How much charge puts OH⁸⁺'s 2pπ level at −8?

An electron in ℝ³ has H = −½Δ − λ(8/r_A + 1/r_B) in atomic units, with A and B fixed 0.25 apart. 2pπ is the lowest level with axial angular momentum 1. We enclose the coupling λ at which its energy is −8.

Bounds are rounded outwards (lower ones down, upper ones up), and the denominator ⟨P·WP⟩ is rounded down. Gaps come from the printed bounds.

Put ξ = (r_A+r_B)/0.25, η = (r_B−r_A)/0.25 and ψ = (x+iy)e^(−0.5ξ)P(ξ,η), with AB along z. Times 2r_Ar_B, the equation becomes LP = λWP, with W = 2.25ξ + 1.75η ≥ 0.5 and
LP = −(ξ²−1)(P_ξξ − P_ξ) − 4ξ(P_ξ − 0.5P) − (1−η²)(P_ηη − 0.25P) + 4ηP_η.
L is symmetric for the weight [(ξ²−1)(1−η²)]e^(−ξ), under which ξ and η are independent, with ⟨ξ⟩ = 7/2, ⟨ξ²⟩ = 15, ⟨η²⟩ = 1/5, ⟨η⁴⟩ = 3/35, ⟨η⁶⟩ = 1/21 and ⟨η⁸⟩ = 1/33.

λ is the lowest eigenvalue of this problem, and Temple's bound needs a floor ρ under the second. The values of 1/λ are the eigenvalues of the attraction relative to −½Δ + 8. For one charge Z they are (1/4)Z times 1/2 (once), 1/3, 1/4, …, from hydrogen's levels at m = 1. By Weyl's inequality, the sum's second is at most A's second plus B's first. So 1/λ₂ ≤ (2)(1/3) + (1/4)(1/2), and ρ = 24/19 will do. Adding the two top ones already gives λ ≥ 8/9.

L acts as
L(1) = 0.25 + 2ξ − 0.25η²,
L(η) = 4.25η + 2ξη − 0.25η³,
L(η²) = −2 + 10.25η² + 2ξη² − 0.25η⁴,
so P = 22 + 9η + 2η² has LP = 1.5 + 44ξ + 38.25η + 18ξη + 15η² + 4ξη² − 2.25η³ − 0.5η⁴ and WP = 49.5ξ + 38.5η + 20.25ξη + 15.75η² + 4.5ξη² + 3.5η³.
Then ⟨P·LP⟩/⟨P·WP⟩ ≈ 3795.295/4224.375, the mean, is between 0.89842 and 0.89843, so λ ≤ 0.89843. The residual f = LP − 0.9WP is
1.5 − 0.55ξ + 3.6η − 0.225ξη + 0.825η² − 0.05ξη² − 5.4η³ − 0.5η⁴.
Averaged over η, f² is about 3.291 − 1.935ξ + 0.3238ξ², and its exact coefficients give ⟨f²⟩ ≤ 1.38. The variance is at most ⟨f²/W⟩/⟨P·WP⟩, and W ≥ 0.5 puts that under 1.38/(0.5×4224.375) ≤ 0.000654. Temple's bound, mean − variance/(ρ − mean), is λ ≥ 0.89842 − 0.000654/(24/19 − 0.89843) ≥ 0.8966.

Goerisch's device recovers what W ≥ 0.5 wastes: for any polynomial w, ⟨f²/W⟩ ≤ 2⟨fw⟩ − ⟨Ww²⟩ + ⟨(f−Ww)²⟩/0.5. From 2.76 at w = 0, the best w of degrees (0,1) in ξ and η gives 1.75 (λ ≥ 0.89728), (1,2) gives 0.997 (λ ≥ 0.89777), (1,4) gives 0.447 (λ ≥ 0.89812), (2,6) gives 0.252 (λ ≥ 0.89825) and (4,8) gives 0.171 (λ ≥ 0.89830).

At w = 0, dropping any term but the 22 from 22 + 9η + 2η² leaves [0.510, 0.915] without 9η and [0.872, 0.899] without 2η².

Lehmann's method maximizes Temple's bound over all P of given degrees in ξ and η, still with ρ = 24/19. The small w has the same degrees as P, and the large w, which the gap refers to, one more in ξ and two more in η. Each row raises whichever degree turns out to help more.
degrees | λ ≥ (small w) | λ ≥ (large w) | λ ≤ | gap/λ | time
(0,0) | 0.541 | 0.860 | 0.915 | 6.1% | 2 ms
(0,1) | 0.8809 | 0.8960 | 0.8989 | 0.32% | 3 ms
(0,2) | 0.89737 | 0.89815 | 0.89843 | 0.031% | 4 ms
(1,2) | 0.898035 | 0.898293 | 0.898392 | 0.011% | 10 ms
(2,2) | 0.898151 | 0.898335 | 0.898388 | 0.0059% | 20 ms
(2,3) | 0.898332 | 0.898362 | 0.898385 | 0.0026% | 40 ms
(3,3) | 0.8983638 | 0.8983751 | 0.8983835 | 0.00094% | 80 ms
(4,3) | 0.8983745 | 0.8983797 | 0.8983833 | 0.00040% | 0.1 s
(5,3) | 0.8983784 | 0.8983815 | 0.8983833 | 0.00020% | 0.2 s

By scaling, charges 8 and 1 at the distance 0.25λ have the energy (−8)/λ². By the virial theorem, distance times energy falls as they part, so OH⁸⁺ at 0.25 has 2pπ below (−8)/0.898384 ≤ −8.904.